XY network of six spins with a uniform cavity mode

With Pauli matrices X, Y, Z, and no cut-off on the quanta, whose energy is the unit,
H = h + a†a + gV(a + a†), g = 0.3,
h = X₁ + X₂ + X₃ + X₄ + X₅ + X₆ − 0.25(X₁X₂ + Y₁Y₂ + X₂X₃ + Y₂Y₃ + X₂X₄ + Y₂Y₄ + X₂X₅ + Y₂Y₅ + X₂X₆ + Y₂Y₆ + X₃X₄ + Y₃Y₄ + X₅X₆ + Y₅Y₆),
V = Z₁ + Z₂ + Z₃ + Z₄ + Z₅ + Z₆.
Enclose the lowest energy E.

Bounds are rounded outwards (lower ones down, upper ones up). Gaps come from the printed numbers.

h has the lowest level −7.8297. With |A|² = A†A, dropping |a + gV|² leaves h − 0.09V² ≥ −8.348, where
V² = 6 + 2(Z₁Z₂ + Z₁Z₃ + Z₁Z₄ + Z₁Z₅ + Z₁Z₆ + Z₂Z₃ + Z₂Z₄ + Z₂Z₅ + Z₂Z₆ + Z₃Z₄ + Z₃Z₅ + Z₃Z₆ + Z₄Z₅ + Z₄Z₆ + Z₅Z₆).
The bound ignores the commutators
C = [h, V] = −2i(Y₁ + Y₂ + Y₃ + Y₄ + Y₅ + Y₆),
D = [V, C] = −4(X₁ + X₂ + X₃ + X₄ + X₅ + X₆),
C†C = 24 + 8(Y₁Y₂ + Y₁Y₃ + Y₁Y₄ + Y₁Y₅ + Y₁Y₆ + Y₂Y₃ + Y₂Y₄ + Y₂Y₅ + Y₂Y₆ + Y₃Y₄ + Y₃Y₅ + Y₃Y₆ + Y₄Y₅ + Y₄Y₆ + Y₅Y₆).

Eigenstates have ⟨[H, Va]⟩ = ⟨(C − V)a − gV²⟩ = 0. Adding cg times this and its adjoint turns the square into |a + g(1 − c)V − gcC|², and leaves h − g²[(1 + c²)V² − c(1 − c)D + c²C†C]. Its lowest level, a lower bound on E for any c, is at least −8.130 at c = 0.15, −8.103 at 0.2, −8.101 at 0.25, −8.123 at 0.3 and −8.250 at 0.4 (near the best of eleven values tried, 30 ms in all). For c = 0.25 the operator is
h − 0.095625V² + 0.016875D − 0.005625C†C = −0.70875 + 0.9325(X₁ + X₂ + X₃ + X₄ + X₅ + X₆) − 0.25(X₁X₂ + X₂X₃ + X₂X₄ + X₂X₅ + X₂X₆ + X₃X₄ + X₅X₆) − 0.295(Y₁Y₂ + Y₂Y₃ + Y₂Y₄ + Y₂Y₅ + Y₂Y₆ + Y₃Y₄ + Y₅Y₆) − 0.19125(Z₁Z₂ + Z₁Z₃ + Z₁Z₄ + Z₁Z₅ + Z₁Z₆ + Z₂Z₃ + Z₂Z₄ + Z₂Z₅ + Z₂Z₆ + Z₃Z₄ + Z₃Z₅ + Z₃Z₆ + Z₄Z₅ + Z₄Z₆ + Z₅Z₆) − 0.045(Y₁Y₃ + Y₁Y₄ + Y₁Y₅ + Y₁Y₆ + Y₃Y₅ + Y₃Y₆ + Y₄Y₅ + Y₄Y₆).

The adiabatic bound works with the coordinate q = (a + a†)/2 instead. The zero-point energy of an oscillator of frequency κ gives a†a ≥ (1 − κ²)q² − (1 − κ)/2, and what is left can be minimized at each q. The lowest level of h + 0.6qV is concave in q, so it lies above its chords, and its slope is at most 3.6 in size. At q = 0, ±0.4, …, ±2.4 it is at least −7.83, −7.939, −8.259, −8.776, −9.468, −10.31, −11.276. With κ = 0.6 the worst piece is −7.225 − 1.2925q + 0.64q² − 0.2, at q ≈ 1.010, so E ≥ −8.078. A finer and wider grid gives −8.055 at κ = 0.6, and a coherent state at q = 0 gives E ≤ −7.829.

Ritz gives −7.952 with 1 quantum, −7.9780 with 2, −7.98688 with 4 and −7.9874155 with 8. From below, E ≥ x if every 64×64 pivot Fₙ = h + n − x − (n + 1)g²VFₙ₊₁⁻¹V is positive, where a completed square shows Fₙ ≥ n/2 for large n. With that and Ritz at 24 quanta, E is in [−7.9874164, −7.9874163] (0.1 s). Relative to the shift from h's level (≈ 0.158) the gaps are 228% (square), 72% (commutator) and 43% (adiabatic).

uncertified means | h | V² | D | C†C
lowest level at c = 0 | −7.70 | 7.18 | 23.81 | 19.97
at c = 0.25 | −7.74 | 6.70 | 23.85 | 21.51
Ritz state, with ⟨a†a⟩ ≈ 0.10 | −7.66 | 6.00 | 23.36 | 29.08

As g varies, with the lower bounds on the left:
g | square | commutator (c) | adiabatic (κ) | E | coherent state
0.075 | −7.857 | −7.843 (0.2) | −7.845 (0.97) | [−7.838, −7.837] | −7.829
0.15 | −7.941 | −7.885 (0.2) | −7.880 (0.9) | [−7.862, −7.861] | −7.829
0.225 | −8.094 | −7.964 (0.2) | −7.955 (0.75) | [−7.908, −7.907] | −7.829
0.3 | −8.348 | −8.101 (0.25) | −8.055 (0.6) | [−7.988, −7.987] | −7.829
0.45 | −9.661 | −9.324 (0.15) | −9.430 (0.05) | [−9.038, −9.037] | −8.940
0.6 | −13.986 | −13.895 (0.05) | −14.268 (0) | [−13.788, −13.787] | −13.766